Building the Kantorovich potential of four electrons on 13 sites of a face-centred cubic lattice

A finite lattice model has four electrons, at most one per site. With coordinates in units of 1/√2, the sites are A (1,0,0), B (0,1,0), C (1,2,0), D (0,0,1), E (2,0,1), F (1,1,1), G (2,2,1), H (1,0,2), J (0,1,2), K (2,1,2), L (1,2,2), M (1,1,3), P (2,2,3). The Coulomb pair energy 100/r is rounded to w = 100, 71, 58, 50, 45, 41, 38 at squared distances r² = 1, 2, 3, 4, 5, 6, 7. The mean occupations are ρ = A 0.2, B 0.3, C 0.3, D 0.3, E 0.2, F 0.3, G 0.25, H 0.3, J 0.4, K 0.25, L 0.4, M 0.4, P 0.4. A plan is a mixture of configurations (lists of occupied sites) with these means, and V is the least mean repulsion of any plan. No quantum state with these occupations has less.

The pair energies are
    B   C   D   E   F   G   H   J   K   L   M   P
A 100  71 100 100 100  58  71  58  58  50  45  38
B     100 100  58 100  58  58  71  50  58  45  38
C          58  58 100 100  50  58  58  71  45  45
D              71 100  50 100 100  58  58  58  41
E                 100  71 100  58 100  58  58  50
F                     100 100 100 100 100  71  58
G                          58  58 100 100  58  71
H                             100 100  71 100  58
J                                  71 100 100  58
K                                     100 100 100
L                                         100 100
M                                             100

Given any potential u on the sites, call a configuration's repulsion minus its sum of u its net energy. If c is the lowest of the 715 net energies, averaging gives V ≥ c + Σ u_i ρ_i. Start from the Hartree potential Σ_{j≠i} w_ij ρ_j, rounded: u = A 258, B 251, C 245, D 271, E 268, F 342, G 275, H 298, J 287, K 315, L 299, M 276, P 236. The lowest is AGJK, with c = 403 − 258 − 275 − 287 − 315 = −732, so V ≥ −732 + 1114 = 382.

If every lowest configuration has at most k electrons in a set S, but ρ(S) > k, raising u on S by δ gains δ(ρ(S) − k), until a fuller configuration ties. Each step scans many sets for an S with a large gain. It lists the configurations that are lowest, then one that ties with them soonest and its present net energy.
1. S = BEFJLMP has ρ = 2.4 but gets 1 from AGJK. BEGM has 3 there, at 348 − 251 − 268 − 275 − 276 = −722, so δ = 10/2 = 5. Now u = (258, 256, 245, 271, 273, 347, 275, 298, 292, 315, 304, 281, 241), c = −737, V ≥ 389.
2. S = CFHJLMP has ρ = 2.5 but gets at most 2 from AGJK, BEGM, BELM, DFGM. BFHP has 3 there, at 412 − 256 − 347 − 298 − 241 = −730, so δ = 7. Now u = (258, 256, 252, 271, 273, 354, 275, 305, 299, 315, 311, 288, 248), c = −751, V ≥ 392.5.
3. S = DHJLMP has ρ = 2.2 but gets 2 from BELM, BFHP, DFGM. DELM has 3 there, at 403 − 271 − 273 − 311 − 288 = −740, so δ = 11. Now u = (258, 256, 252, 282, 273, 354, 275, 316, 310, 315, 322, 299, 259), c = −773, V ≥ 394.7.
4. S = ABCGJ has ρ = 1.45 but gets at most 1 from BELM, BFHP, DELM, DFGM. AFJP has 2 there, at 412 − 258 − 354 − 310 − 259 = −769, so δ = 4. Now u = (262, 260, 256, 282, 273, 354, 279, 316, 314, 315, 322, 299, 259), c = −777, V ≥ 396.5.
5. S = CDKLP has ρ = 1.65 but gets at most 1 from AFJP, AGJM, BELM, BFHP, BGHM, DFGM. AJKL has 2 there, at 437 − 262 − 314 − 315 − 322 = −776, so δ = 1. Now u = (262, 260, 257, 283, 273, 354, 279, 316, 314, 316, 323, 299, 260), c = −778, V ≥ 397.15.
6. S = ABCDGLP has ρ = 2.15 but gets 2 from AFJP, AJKL, BELM, BFHP, BHKL, CDKM, CHJP, DFGM. BHLP has 3 there, at 383 − 260 − 316 − 323 − 260 = −776, so δ = 2. Now u = (264, 262, 259, 285, 273, 354, 281, 316, 314, 316, 325, 299, 262), c = −782, V ≥ 397.45.
7. S = EGKP has ρ = 1.1 but gets 1 from AFJP, AJKL, BELM, BFHP, BHKL, BHLP, CDKL, CDKM, CHJP, DFGM. CEJP has 2 there, at 327 − 259 − 273 − 314 − 262 = −781, so δ = 1. Now u = (264, 262, 259, 285, 274, 354, 282, 316, 314, 317, 325, 299, 263), c = −783, V ≥ 397.55.
8. S = ABCG has ρ = 1.05 but gets 1 from AFJP, AJKL, BELM, BFHP, BHKL, BHLP, CDKL, CDKM, CEJP, CHJP, DFGM. AGJM has 2 there, at 377 − 264 − 282 − 314 − 299 = −782, so δ = 1. Now u = (265, 263, 260, 285, 274, 354, 283, 316, 314, 317, 325, 299, 263), c = −784, V ≥ 397.6.

The lowest configurations can now be mixed into ρ, and such a plan attains the bound:
probability | configuration | repulsion | sum of u
0.2 | DFGM | 100 + 50 + 58 + 100 + 71 + 58 = 437 | 1221
0.15 | AJKL | 58 + 58 + 50 + 71 + 100 + 100 = 437 | 1221
0.1 | BELM | 58 + 58 + 45 + 58 + 58 + 100 = 377 | 1161
0.1 | BFHP | 100 + 58 + 38 + 100 + 58 + 58 = 412 | 1196
0.1 | BHLP | 58 + 58 + 38 + 71 + 58 + 100 = 383 | 1167
0.1 | CEJP | 58 + 58 + 45 + 58 + 50 + 58 = 327 | 1111
0.1 | CHJP | 50 + 58 + 45 + 100 + 58 + 58 = 369 | 1153
0.05 | AGJM | 58 + 58 + 45 + 58 + 58 + 100 = 377 | 1161
0.05 | CDKL | 58 + 58 + 71 + 58 + 58 + 100 = 403 | 1187
0.05 | CDKM | 58 + 58 + 45 + 58 + 58 + 100 = 377 | 1161
Hence V = 0.2·437 + 0.15·437 + 0.1·377 + 0.1·412 + 0.1·383 + 0.1·327 + 0.1·369 + 0.05·377 + 0.05·403 + 0.05·377 = 397.6, which is 159.38 below the mean field, Σ_{i<j} w_ij ρ_i ρ_j = 556.98. Relative to that 159.38, the gap was 9.8% initially, 3.2% after step 2, 0.69% after step 4, 0.094% after step 6 and 0.031% after step 7.